Necessary and sufficient conditions for the finite-range well √r (1 − r)² to bind

In the continuum in three dimensions, H = −∇² − g v(r) (ħ = 1, mass ½), with v(r) = √r (1 − r)² for r < 1 and v = 0 beyond. For angular momenta ℓ = 0, 1, 3, 5, 6, 7 and 8, bound the coupling at which the first bound state appears.

Bounds and their coefficients are rounded outwards (lower bounds down, sufficient couplings up). The table of lower bounds and the errors come from the printed numbers.

With t = ln r and λ = ℓ + ½, a sector binds exactly when some w(t), which stands for √r times the radial function, has ∫(w′² + λ²w²) dt < g∫q w² dt, where q = r²v. Hölder's inequality and the sharp Sobolev inequality on the line then require g^p I(p) ≥ C(2λ)^(2p−1), with I(p) = ∫q^p dt and C = p^p Γ(p)²/((p − 1)^(p−1) Γ(2p)) (Glaser–Martin–Grosse–Thirring). p = 1 is Bargmann's condition.

I(1) = ∫₀¹ [r^(3/2) − 2r^(5/2) + r^(7/2)] dr = 2/5 − 4/7 + 2/9 = 16/315 ≈ 0.0507937, so g ≥ 315λ/8
I(5/4) ≈ 0.0207448, so g ≥ 57.257λ^(6/5)
I(3/2) ≈ 0.00867870, so g ≥ 60.470λ^(4/3)
I(2) = ∫₀¹ [r⁴ − 4r⁵ + 6r⁶ − 4r⁷ + r⁸] dr = 1/5 − 2/3 + 6/7 − 1/2 + 1/9 = 1/630 ≈ 0.00158730, so g ≥ 57.965λ^(3/2)
I(3) = ∫₀¹ [r^(13/2) − 6r^(15/2) + 15r^(17/2) − 20r^(19/2) + 15r^(21/2) − 6r^(23/2) + r^(25/2)] dr = 2/15 − 12/17 + 30/19 − 40/21 + 30/23 − 12/25 + 2/27 = 2048/35102025 ≈ 0.0000583442, so g ≥ 49.786λ^(5/3)
I(4) = ∫₀¹ [r⁹ − 8r¹⁰ + 28r¹¹ − 56r¹² + 70r¹³ − 56r¹⁴ + 28r¹⁵ − 8r¹⁶ + r¹⁷] dr = 1/10 − 8/11 + 7/3 − 56/13 + 5 − 56/15 + 7/4 − 8/17 + 1/18 = 1/437580 ≈ 2.28530×10⁻⁶, so g ≥ 44.132λ^(7/4)
I(6) = ∫₀¹ [r¹⁴ − 12r¹⁵ + 66r¹⁶ − 220r¹⁷ + 495r¹⁸ − 792r¹⁹ + 924r²⁰ − 792r²¹ + 495r²² − 220r²³ + 66r²⁴ − 12r²⁵ + r²⁶] dr = 1/15 − 3/4 + 66/17 − 110/9 + 495/19 − 198/5 + 44 − 36 + 495/23 − 55/6 + 66/25 − 6/13 + 1/27 = 1/260757900 ≈ 3.83497×10⁻⁹, so g ≥ 37.711λ^(11/6)
p → ∞ is Hardy's bound. q peaks at r ≈ 0.556, where dq/dr = r^(3/2) (9r − 5)(r − 1)/2 vanishes, and q ≤ 0.045442 gives g ≥ 22.006λ².

The resulting lower bounds on g are:
ℓ | p = 1 | 5/4 | 3/2 | 2 | 3 | 4 | 6 | ∞
0 | 19.6 | 24.92 | 23.9 | 20.4 | 15.6 | 13.1 | 10.5 | 5.50
1 | 59.0 | 93.1 | 103.8 | 106.4 | 97.8 | 89.7 | 79.3 | 49.5
3 | 137 | 257 | 321 | 379 | 401.6 | 395 | 374 | 269
5 | 216 | 442 | 587 | 747 | 853 | 871.7 | 858 | 665
6 | 255 | 541 | 733 | 960 | 1127 | 1167 | 1166 | 929
7 | 295 | 642 | 887 | 1190 | 1430 | 1500 | 1516.1 | 1237
8 | 334 | 746 | 1048 | 1436 | 1762 | 1867 | 1907.2 | 1589

Martin's s-wave condition is g² ∫v dr ∫r²v dr ≥ 1. Here ∫v dr = 2/3 − 4/5 + 2/7 = 16/105 ≈ 0.152381 and ∫r²v dr = 2/7 − 4/9 + 2/11 = 16/693 ≈ 0.0230880, so g ≥ 16.8.

Any trial w gives a sufficient coupling, the left side's integral over the right's. Calogero's has a kink at r = R, and the Sobolev optimizers are smooth.
ℓ = 0: √min(r/R, R/r) with R = 0.47 gives 1/0.035759, or 28.0. √sech(ln(r/0.43)) gives (3π/8)/0.0456714, or 25.80.
ℓ = 1: min(r/R, R/r)^(3/2) with R = 0.51 gives 3/0.021809, or 138. sech(3 ln(r/0.47)/2) gives 4/0.0365099, or 109.56.
ℓ = 3: min(r/R, R/r)^(7/2) with R = 0.53 gives 7/0.011768, or 595. sech²(7 ln(r/0.5)/4) gives (56/5)/0.0274730, or 407.7.
ℓ = 5: min(r/R, R/r)^(11/2) with R = 0.54 gives 11/0.0079042, or 1392. sech³(11 ln(r/0.51)/6) gives (704/35)/0.0228494, or 880.3.
ℓ = 6: min(r/R, R/r)^(13/2) with R = 0.54 gives 13/0.0067671, or 1922. sech³(13 ln(r/0.52)/6) gives (832/35)/0.0200654, or 1184.7.
ℓ = 7: min(r/R, R/r)^(15/2) with R = 0.55 gives 15/0.0059120, or 2538. sech⁵(3 ln(r/0.52)/2) gives (2560/77)/0.0217138, or 1531.2.
ℓ = 8: min(r/R, R/r)^(17/2) with R = 0.55 gives 17/0.0052444, or 3242. sech⁵(17 ln(r/0.53)/10) gives (8704/231)/0.0196469, or 1917.9.

A validated node count gives the true thresholds, and relative errors are measured from the middle of its interval. The table has them for the better upper bound and for the best finite p above. Its last columns share out the latter's loss, unless that is negligible, between the two inequalities, in the true state (uncertified).
ℓ | between | upper bound's error | p | its error | Hölder's share | Sobolev's
0 | 25.305 and 25.306 | 2.0% | 5/4 | 1.5% | 85% | 15%
1 | 108.849 and 108.850 | 0.65% | 2 | 2.3% | 80% | 20%
3 | 406.19 and 406.20 | 0.37% | 3 | 1.1% | 77% | 23%
5 | 877.84 and 877.85 | 0.28% | 4 | 0.70% | 73% | 27%
6 | 1179.33 and 1179.34 | 0.45% | 4 | 1.0% | 68% | 32%
7 | 1524.68 and 1524.69 | 0.43% | 6 | 0.56% | 62% | 38%
8 | 1913.96 and 1913.97 | 0.21% | 6 | 0.35% | 69% | 31%